A parabolic quantum dot with Dresselhaus coupling in a magnetic field

An electron in the continuum plane has H = ½π² + 4.5r² + 1.25(σ_xπ_x − σ_yπ_y) + σ_z, with π = p + 1.25(−y, x) for a field B = 2.5, Pauli matrices σ and ħ = m = e = 1. Enclose E, the second level with J = L_z − σ_z/2 = 1/2.

Bounds, including intermediate ones, are rounded outwards (lower ones down, upper ones up). Relative gaps come from the printed numbers.

The Fock–Darwin frequencies are Ω = √(9 + 1.5625) = 3.25 and Ω ± B/2 = 4.5 and 2. With n₊ and n₋ circular quanta, L_z = n₊ − n₋ and the energy is 3.25 + 4.5n₊ + 2n₋ + σ_z. The coupling raises n₊ while turning ↓ to ↑, with the squared element (1.25·4.5)²(n₊ + 1)/3.25 = (2025/208)(n₊ + 1), and raises n₋ while turning ↑ to ↓, with (25/13)(n₋ + 1). The sector is a chain with energies aᵢ and bonds bᵢ from i to i + 1:
i | n₊, n₋, spin | aᵢ | bᵢ²
0 | 0, 0, ↓ | 2.25 | 2025/208
1 | 1, 0, ↑ | 8.75 | 25/13
2 | 1, 1, ↓ | 8.75 | 2025/104
3 | 2, 1, ↑ | 15.25 | 50/13
4 | 2, 2, ↓ | 15.25 | 6075/208
5 | 3, 2, ↑ | 21.75 | 75/13
6 | 3, 3, ↓ | 21.75 | 2025/52
7 | 4, 3, ↑ | 28.25 | 100/13
8 | 4, 4, ↓ | 28.25 | 10125/208
9 | 5, 4, ↑ | 34.75 | 125/13

Cutting the chain gives upper bounds. For lower bounds, Cauchy–Schwarz trades each bond b of the tail for shifts −w and −b²/w of its two sites. If the tail then stays above ε, there are at most as many levels below ε as negative pivots dᵢ = aᵢ − ε − bᵢ²/dᵢ₊₁.

Keep 4 sites, with w alternating between 0.54 and 2 from b₃ on. Site 4 becomes 15.25 − 2 − (50/13)/0.54 ≥ 6.127, and site 5 becomes 21.75 − 0.54 − (6075/208)/2 ≥ 6.606. Every two sites these rise by 2.9 and 1.6. At ε = 6.112:
  d₃ = 9.138 − 0.54 ≈ 8.598
  d₂ = 2.638 − (2025/104)/8.598 ≈ 0.373386
  d₁ = 2.638 − (25/13)/0.373386 ≈ −2.5124
  d₀ = −3.862 + (2025/208)/2.5124 ≈ 0.013
With one negative pivot, E ≥ 6.112. The plain cut at ε = 6.212 has
  d₃ = 9.038
  d₂ = 2.538 − (2025/104)/9.038 ≈ 0.383635
  d₁ = 2.538 − (25/13)/0.383635 ≈ −2.4748
  d₀ = −3.962 + (2025/208)/2.4748 ≈ −0.028
With two negative pivots, E ≤ 6.212.

Keep 8 sites, with w alternating between 0.38 and 1.8 from b₇ on. Site 8 becomes 28.25 − 1.8 − (100/13)/0.38 ≥ 6.2070850, and site 9 becomes 34.75 − 0.38 − (10125/208)/1.8 ≥ 7.3267307. Every two sites these rise by 1.4 and 1.1. At ε = 6.1137927:
  d₇ = 22.1362073 − 0.38 ≈ 21.756207
  d₆ = 15.6362073 − (2025/52)/21.756207 ≈ 13.8462672
  d₅ = 15.6362073 − (75/13)/13.8462672 ≈ 15.21954404
  d₄ = 9.1362073 − (6075/208)/15.21954404 ≈ 7.21717933
  d₃ = 9.1362073 − (50/13)/7.21717933 ≈ 8.603290814
  d₂ = 2.6362073 − (2025/104)/8.603290814 ≈ 0.3729856715
  d₁ = 2.6362073 − (25/13)/0.3729856715 ≈ −2.51969297
  d₀ = −3.8637927 + (2025/208)/2.51969297 ≈ 0.0000022
With one negative pivot, E ≥ 6.1137927. The plain cut at ε = 6.1137944 has
  d₇ = 22.1362056
  d₆ = 15.6362056 − (2025/52)/22.136206 ≈ 13.8769923
  d₅ = 15.6362056 − (75/13)/13.8769923 ≈ 15.22046488
  d₄ = 9.1362056 − (6075/208)/15.22046488 ≈ 7.217293727
  d₃ = 9.1362056 − (50/13)/7.217293727 ≈ 8.6032975611
  d₂ = 2.6362056 − (2025/104)/8.6032975611 ≈ 0.3729857465
  d₁ = 2.6362056 − (25/13)/0.3729857465 ≈ −2.51969363
  d₀ = −3.8637944 + (2025/208)/2.51969363 ≈ −0.00000048
With two negative pivots, E ≤ 6.1137944.

In exact arithmetic, with gaps relative to the oscillator energy 3.25:
sites | first w | lower | upper | relative gap | seconds
2 | 2.4 | 5.3 | 10.1 | 1.5 | 0.03
3 | 2.3 | 6.0 | 8.0 | 0.62 | 0.04
4 | 0.54 | 6.112 | 6.212 | 0.031 | 0.04
5 | 2 | 6.112 | 6.135 | 0.0071 | 0.04
6 | 0.42 | 6.11378 | 6.11450 | 2.2e-4 | 0.04
8 | 0.38 | 6.1137927 | 6.1137944 | 5.2e-7 | 0.04
10 | 0.36 | 6.1137927889 | 6.1137927907 | 5.5e-10 | 0.04

The eigenstate's weights on sites 0 to 7 are about 0.0336, 0.0515, 0.7120, 0.1873, 0.0138, 0.0017, 5.2e-5 and 4.3e-6 (uncertified). They give ⟨σ_z⟩ ≈ −0.519.

The lowest level at six values of J:
J | without the coupling | lower | upper
3/2 | 6.75 | 4.46132 | 4.46133
1/2 | 2.25 | 0.95162 | 0.95163
−1/2 | 4.25 | 2.13622 | 2.13623
−3/2 | 6.25 | 3.62454 | 3.62455
−5/2 | 8.25 | 5.21651 | 5.21652
−7/2 | 10.25 | 6.86647 | 6.86648
Of these, J = 1/2 is the lowest. Any other J has n₊ ≥ 2 or n₋ ≥ 4, so its quanta carry at least 8. Completing squares with a share 0.5 of that energy absorbs the coupling, and leaves at least 3.25 + 0.5·8 + min(−1 − (225/104)/0.5, 1 − (25/26)/0.5) ≥ 1.923, so J = 1/2 is the ground state.